A donor and its image at an impenetrable interface

Let r₁ and r₂ be the distances from z = −2 and z = 2 on the axis. An electron is kept to z > 0, with ψ = 0 on the boundary and H = −½∇² − 0.8/r₁ − 1/r₂ (its own image is neglected), in effective atomic units. Enclose E, the lowest level with L_z = 0, in the 3D continuum.

Bounds are rounded outwards (lower ones down, upper ones up), as are the least and greatest ratios before they are added. Gaps come from the printed numbers.

Removing the wall and merging the charges gives E ≥ −81/50. Dropping the image and moving the wall up to the nucleus instead gives E ≤ −1/8.

With ξ, η = (r₁ ± r₂)/4 and ψ = f(ξ)g(η), 2r₁r₂(H − ε)ψ/ψ = α(ξ) + β(η), where
  αf = (1 − ξ²)f″ − 2ξf′ − (8εξ² + 7.2ξ)f,
  βg = (η² − 1)g″ + 2ηg′ + (8εη² − 0.8η)g.
For positive f and g that vanish at the wall, min α + min β ≥ 0 proves E ≥ ε, and max α + max β ≤ 0 proves E ≤ ε, since (H − ε)ψ/ψ then has one sign (Barta). Write ε = −p²/8. Put t = (ξ − 1)/(ξ + 1) in f and η = 1 − t in g, with derivatives in t from now on. The form f = e^(−pξ)(ξ + 1)^σ u(t), with σ = 3.6/p − 1, keeps α bounded. When a quotient's numerator and denominator are expanded in t^j(1 − t)^(n − j), it is a weighted mean of the ratios of their coefficients.

At p = 2.29:
  52441αu = −(52441t − 104882t² + 52441t³)u″ − (52441 − 525243.56t − 7557t²)u′ + (107611.4281 − 17161t)u,
  u = 24 + t,
  α = (2530233.2744 + 220990.9881t − 9604t²)/[52441(24 + t)],
  with ratios 2530233.2744/1258584 ≈ 2.0104, 5281457.5369/2569609 ≈ 2.0554, 2741620.2625/1311025 ≈ 2.0912.
  βg = −(2t − t²)g″ − (2 − 2t)g′ − (6.0441 − 11.2882t + 5.2441t²)g, and a finite β needs g″(1) = 0,
  g = (1 − t)(37 − 38t + 32t² − 14t³ + 4t⁴) = 37 − 75t + 70t² − 46t³ + 18t⁴ − 4t⁵,
  β = (−73.6317 + 87.3392t − 128.3945t² + 205.1156t³ − 230.0224t⁴ + 118.5702t⁵ − 20.9764t⁶)/(37 − 38t + 32t² − 14t³ + 4t⁴),
  with ratios −73.6317/37 ≈ −1.9900, −354.451/184 ≈ −1.9264, −796.174/397 ≈ −2.0055, −907.7044/474 ≈ −1.9150, −616.1261/329 ≈ −1.8727, −244.8/126 ≈ −1.9429, −42/21 ≈ −2.0000.
Since 2.010 − 2.006 > 0, E ≥ −0.6556.

At p = 2.26:
  12769αu = −(12769t − 25538t² + 12769t³)u″ − (12769 − 125827.76t − 2373t²)u′ + (23427.0244 − 4489t)u,
  u = 25 + t,
  α = (572906.61 + 37029.7844t − 2116t²)/[12769(25 + t)],
  with ratios 572906.61/319225 ≈ 1.7947, 1182843.0044/651219 ≈ 1.8164, 607820.3944/331994 ≈ 1.8308.
  βg = −(2t − t²)g″ − (2 − 2t)g′ − (5.9076 − 11.0152t + 5.1076t²)g,
  g = (1 − t)(30 − 31t + 26t² − 11t³ + 3t⁴) = 30 − 61t + 57t² − 37t³ + 14t⁴ − 3t⁵,
  β = (−55.228 + 57.5916t − 96.2968t² + 169.7144t³ − 181.6876t⁴ + 89.2292t⁵ − 15.3228t⁶)/(30 − 31t + 26t² − 11t³ + 3t⁴),
  with ratios −55.228/30 ≈ −1.8409, −273.7764/149 ≈ −1.8374, −636.7588/321 ≈ −1.9837, −744.1168/383 ≈ −1.9429, −502.8292/266 ≈ −1.8903, −193.6/102 ≈ −1.8980, −32/17 ≈ −1.8824.
Since 1.831 − 1.837 < 0, E ≤ −0.6384.

Polynomials fitted to flatten α and β do better, and are checked exactly. Numerical solutions guide the fits and each ε. The ranges are taken at ε ≈ E, and gaps are relative to the free level's binding 1/2 for charge 1.
degree | range of α | range of β | lower | upper | relative gap | seconds
2 | 3.8e-5 | 6.0 | −1.6 | −0.2 | 2.8 | 0.2
3 | 1.8e-6 | 0.75 | −0.75 | −0.60 | 0.30 | 0.1
4 | 1.0e-7 | 0.37 | −0.684 | −0.627 | 0.11 | 0.2
6 | 6.4e-10 | 0.0063 | −0.64860 | −0.64773 | 0.0017 | 0.1
8 | 7.4e-12 | 1.2e-4 | −0.648164 | −0.648147 | 3.4e-5 | 0.2
11 | 2.1e-14 | 5.8e-7 | −0.648155759 | −0.648155680 | 1.6e-7 | 0.2
α and β approach the separation constants 1.925 and −1.925 (uncertified).

Varying the nucleus's z:
nucleus's z | lower | upper
1.4 | −0.63721 | −0.63720
1.8 | −0.64884 | −0.64883
2 | −0.64816 | −0.64815
2.8 | −0.62991 | −0.62990